Exactly solvable pieces for the mixed-spin (1/2, 2) Heisenberg model on a bond-depleted body-centred cubic lattice, J = (1, 1, 1, 1)

Spins 1/2 (A and C sites) and 2 (B sites) sit on an infinite body-centred cubic lattice with 1/5 of its bonds removed. Its 3D cell has five sites (A, B1, B2, C1, C2), and C1(1,0,0) is C1 shifted by (1,0,0) cells. Each cell's 16 bonds form four symmetry classes:
class 1, J₁ = 1: B1–C1, B1–C1(1,0,0), B1–C1(1,1,0), B2–C2, B2–C2(−1,0,0), B2–C2(−1,−1,0) (making sheets)
class 2, J₂ = 1: A–B1, A–B1(0,−1,0), A–B1(−1,−1,0), A–B2, A–B2(1,0,0), A–B2(0,−1,0) (making sheets)
class 3, J₃ = 1: B1–C2, B2–C1 (making dimers)
class 4, J₄ = 1: A–C1(0,−1,−1), A–C2(0,0,1) (making three-site paths)
H = Σ J Sᵢ·Sⱼ counts each bond once, with ħ = 1. Bound the ground-state energy per site, e.

Decimal bounds are rounded outwards (lower ones down, upper ones up). Gaps and percentages come from the printed numbers.

Let cₖ be the mean of ⟨S·S⟩ over class k. The classes have 6/5, 6/5, 2/5 and 2/5 bonds per site, so e = (6/5)c₁ + (6/5)c₂ + (2/5)c₃ + (2/5)c₄. An operator inequality on a small piece, averaged over its symmetry copies, constrains c₁, c₂, c₃ and c₄ in any state. Minimizing e under such constraints gives a lower bound. A piece's sites are numbered as listed, and a sum of spins shares its letter with its quantum number.

Single bonds allow −3/2 ≤ c₁, c₂, c₃ ≤ 1 for spins 1/2 and 2 and −3/4 ≤ c₄ ≤ 1/4 for spins 1/2 and 1/2, so e ≥ −9/2, with the optimum c = (−3/2, −3/2, −3/2, −3/4).

Stars.
(a) On the five-arm star {C1, A(0,1,1), B1, B2, B1(−1,0,0), B1(−1,−1,0)}, K = S₂+…+S₆ and T = S₁+K give S₁·K = (1/2)T(T+1) − (1/2)K(K+1) − 3/8, with minimum −19/4 at (K, T) = (17/2, 8) (next −17/4 at (15/2, 7), then −15/4 at (13/2, 6)). Its bonds 1–3, 1–5, 1–6 (class 1), 1–4 (class 3) and 1–2 (class 4) give 3c₁ + c₃ + c₄ ≥ −19/4, which the last optimum's −27/4 violates.
(b) On the six-arm star {A, B1, B2, B1(0,−1,0), B2(1,0,0), B2(0,−1,0), B1(−1,−1,0)}, K = S₂+…+S₇ and T = S₁+K give S₁·K = (1/2)T(T+1) − (1/2)K(K+1) − 3/8, with minimum −13/2 at (K, T) = (12, 23/2) (next −6 at (11, 21/2), then −11/2 at (10, 19/2)). Its six bonds of class 2 give 6c₂ ≥ −13/2, which the last optimum's −9 violates.
By (a) and (b), e = (2/5)(3c₁ + c₃ + c₄) + (1/5)(6c₂) ≥ −19/10 − 13/10 = −16/5, now at c = (−1, −13/12, −3/2, −1/4).

Complete multipartite pieces.
(c) On the square {A, C1, B1, B1(−1,−1,0)} (opposite corners first), K = S₁+S₂, L = S₃+S₄ and T = K+L give K·L = (1/2)T(T+1) − (1/2)L(L+1) − (1/2)K(K+1), with minimum −5 at (K, L, T) = (1, 4, 3) (next −4 at (1, 3, 2)). Its bonds 2–3, 2–4 (class 1) and 1–3, 1–4 (class 2) give 2c₁ + 2c₂ ≥ −5, which the last optimum's −25/6 satisfies.
They gain nothing, as c = (−1, −13/12, −3/2, −1/4) still satisfies all 7 inequalities kept for these pieces. The others aren't listed here.

Trial states give upper bounds.
Put B1 and B2 down and A, C1 and C2 up, reversing with each step along the third axis. Then 6 of 6, 6 of 6, 2 of 2 and 2 of 2 bonds are antiparallel, so c = (−1, −1, −1, −1/4) and e ≤ −29/10 = −2.9.
On each antiparallel bond, with i up and j down, now apply exp(−2iθ SˣᵢSʸⱼ), and write s = sin θ, u = cos θ. These gates commute, and a partner of spin S shortens a site's mean spin by u^(2S). Summing 2S over a site's partners gives m = 26 (A), 7 (B1, B2) and 17 (C1, C2). With g = uᵐ⁻¹, a gated bond's ⟨S·S⟩ is multiplied by gᵢgⱼ + s(gᵢ + gⱼ):
  c₁ = −u²² − su⁶ − su¹⁶
  c₂ = −u³¹ − su⁶ − su²⁵
  c₃ = −u²² − su⁶ − su¹⁶
  c₄ = −(1/4)u⁴¹ − (1/4)su¹⁶ − (1/4)su²⁵
At s = 0.07, c ≈ (−1.0837, −1.0615, −1.0837, −0.2593) and e ≤ −3.1114.

Each row keeps the pieces above it, except in the last column. Gaps run from the exact fractions above to the −3.1114 of the gated state, relative to its magnitude.
pieces added | inequalities kept for these pieces (the strongest for each left side) | e ≥ | gap | e ≥ from these and single bonds
single bonds | 8 | −4.5000 | 45% | −4.5000
stars | 29 | −3.2000 | 2.8% | −3.2000
complete multipartite pieces | 7 | −3.2000 | 2.8% | −3.7000
The last column also rests on:
  2c₁ + 3c₂ + c₃ ≥ −7, from equal weights on the complete bipartite graph of 2 + 3 sites {A, C1, B1, B2, B1(−1,−1,0)}
  for complete multipartite pieces, e = (2/5)c₁ + (2/5)c₄ + (2/5)(2c₁ + 3c₂ + c₃) ≥ −3/5 − 3/10 − 14/5 = −37/10
Of the inequalities kept in all rows together, 32 aren't printed above, as no bound in the table needs them.

So −3.2000 ≤ e ≤ −3.1114. The gated state leaves slack 0.1559 in (a) and 0.1310 in (b). Multiplied by 2/5 and 1/5, that is 70% and 30% of the gap of 0.0886. With e ≤ −3.1114, single bonds and the lettered inequalities force −1.491 ≤ c₁ ≤ −0.759; −1.084 ≤ c₂ ≤ −1.009; c₃ ≤ 0.472. Separable pairs have c₂ ≥ −1, so there are entangled bonds in class 2.

Varying J₃ alone also uses:
  3c₁ + c₄ ≥ −15/4, from equal weights on the four-arm star {C1, A(0,1,1), B1, B1(−1,0,0), B1(−1,−1,0)}
The bound is then a broken line:
J₃ | optimal c | e ≥
0 to 1 | (−7/6, −13/12, −1, −1/4) | −14/5 − (2/5)J₃
1 to 2 | (−1, −13/12, −3/2, −1/4) | −13/5 − (3/5)J₃